Certified bond orders and spin densities of the cation of 1H-1,2,4-triazole in the Pariser–Parr–Pople model

The neutral parent is C₂H₃N₃, with the SMILES c1nc[nH]n1. Its five heavy atoms, numbered in that order, have one π orbital each, and the five bonds are 1–2–3–4–5 and 1–5. The Hamiltonian is H = −t Σ hᵢⱼ + Σ εᵢnᵢ + U Σ nᵢ↑nᵢ↓ + Σ Vᵢⱼ(nᵢ − zᵢ)(nⱼ − zⱼ), where hᵢⱼ = Σσ (c†ᵢσ cⱼσ + h.c.) hops along a bond. Here t = 2.4 eV and U = 11.26 eV. The site energy εᵢ is −2 eV on nitrogens 2 and 5, −10 eV on nitrogen 4, and 0 elsewhere. The core charge zᵢ is 2 on atom 4, and 1 elsewhere. The geometry is idealized as flat, with bonds of 1.4 Å and regular rings. The last sum has each pair of atoms once. At r Å apart, Vᵢⱼ is Ohno's form U/√(1 + (Ur/14.4)²) rounded to 0.01 eV, which at the shortest distances gives 7.59 eV at 1.40 Å and 5.54 eV at 2.265 Å.

Consider the lowest state of this finite lattice model with five π electrons and total spin S = Sᶻ = 1/2, or the equal mixture if there are several. We bound its expectation values of 12 local operators X, such as h₂₃, Sᶻ₁, n₁↑n₁↓ and S₂·S₃. A bond's order is ⟨hᵢⱼ⟩/2.

Bounds are rounded outwards (lower ones down, upper ones up, after a tiny safety margin that can shift even round values). Ratios and percentages come from the printed numbers.

The Hückel levels are −11.227, −4.578, −2.701, 1.490 and 3.016 eV, so five free electrons leave an open shell, with one in the orbital at −2.701 eV. Atom by atom, the frontier orbital is (0.32, −0.38, −0.43, −0.10, 0.74) at −2.701 eV. A numerical eigenvector of spin 1/2 over 100 determinants shows that the lowest doublet has ⟨H⟩ ≤ −25.0066 eV, against −24.5656 eV for the best determinant found, a correlation energy of 0.4410 eV. So that doublet's ⟨X⟩ lies between the least and greatest values over all moments that obey its ceiling on ⟨H⟩, make ⟨A†B⟩ a positive semidefinite matrix, and have ⟨A†Z⟩ = 0 for Z = Σnᵢ − 5 and the total Sᶻ − 1/2 and S⁺. A and B run over 1, cᵢσ, nᵢ, nᵢ↑nᵢ↓, cᵢ↑cᵢ↓ and the spins Sᵢ and the families below, together with adjoints, spin-rotated images and i ↔ j.

level | added | moments | ⟨H⟩ ≥ | room under the ceiling | room/correlation energy | seconds for all X
1 | nᵢ↓cᵢ↑ on the 5 atoms | 205 | −26.5803 | 1.5737 | 357% | 1.7
2 | c†c and cc on all 10 pairs (the D, Q and G conditions) | 595 | −25.0634 | 0.0568 | 13% | 19
3 | Sᶻᵢcⱼ↑ + S⁻ᵢcⱼ↓ on the 5 bonds; nᵢcⱼ↑ on the 5 bonds; c†ⱼ↓cᵢ↑cᵢ↓ on the 5 bonds | 1275 | −25.0442 | 0.0376 | 8.5% | 49
4 | stationarity conditions, ⟨[H, A†B]⟩ = 0, true of any eigenstate, for A and B of the form cᵢ↑ or nᵢ↓cᵢ↑ | 1315 | −25.0431 | 0.0365 | 8.3% | 63

Each end of each interval on ⟨X⟩ has its own verified certificate.

X | free electrons | level 1 | level 2 | level 3 | level 4 | trial state
h₁₂ | 1.302 | [−0.18, 1.93] | [0.66, 1.30] | [0.724, 1.232] | [0.840, 1.118] | 0.973
h₁₅ | 1.115 | [−0.15, 1.92] | [0.65, 1.20] | [0.702, 1.135] | [0.812, 1.032] | 0.900
h₂₃ | 1.153 | [−0.14, 1.96] | [1.20, 1.63] | [1.262, 1.603] | [1.327, 1.533] | 1.491
h₃₄ | 0.653 | [−0.12, 1.94] | [0.63, 1.04] | [0.663, 0.997] | [0.762, 0.941] | 0.810
h₄₅ | 0.575 | [−0.18, 1.91] | [1.10, 1.50] | [1.166, 1.474] | [1.225, 1.403] | 1.363
h₂₃ − h₃₄ | 0.500 | [−1.85, 1.88] | [0.23, 0.94] | [0.329, 0.887] | [0.410, 0.740] | 0.681
Sᶻ₁ | 0.051 | [−0.23, 0.44] | [0.113, 0.244] | [0.126, 0.232] | [0.146, 0.201] | 0.186
Sᶻ₂ | 0.074 | [−0.24, 0.47] | [−0.057, 0.112] | [−0.049, 0.086] | [−0.027, 0.060] | 0.001
n₁↑n₁↓ | 0.106 | [−0.01, 0.42] | [0.008, 0.064] | [0.0140, 0.0586] | [0.0264, 0.0458] | 0.0324
n₅↑n₅↓ | 0.098 | [−0.01, 0.82] | [0.22, 0.46] | [0.253, 0.436] | [0.300, 0.387] | 0.353
S₂·S₃ | −0.114 | [−0.68, 0.66] | [−0.369, −0.197] | [−0.353, −0.213] | [−0.318, −0.238] | −0.291
S₃·S₄ | −0.039 | [−0.67, 0.66] | [−0.158, −0.010] | [−0.136, −0.016] | [−0.120, −0.033] | −0.059

Level 2 proves that bond 2–3 has a higher order than 3–4, that the interaction lowers ⟨n₁↑n₁↓⟩ and that the interaction lowers ⟨S₂·S₃⟩. Subtracting level 4's intervals of h₂₃ and h₃₄ would give [0.386, 0.771], 1.17 times as wide as bounding the difference itself. Stationarity narrows the intervals by 28% for S₃·S₄ up to 57% for n₁↑n₁↓.

A worse trial state raises the ceiling. At level 3 the interval for h₃₄ then grows like this:

ceiling raised by | room | interval | width/√room
0 | 0.0376 | [0.663, 0.997] | 1.7
0.04 | 0.0776 | [0.595, 1.080] | 1.7
0.1 | 0.1376 | [0.520, 1.180] | 1.8
0.6 | 0.6376 | [0.183, 1.733] | 1.9

From the first row to the third, the width goes as the room to the power 0.52, near the ½ expected if the least energy at fixed ⟨X⟩ is quadratic in ⟨X⟩.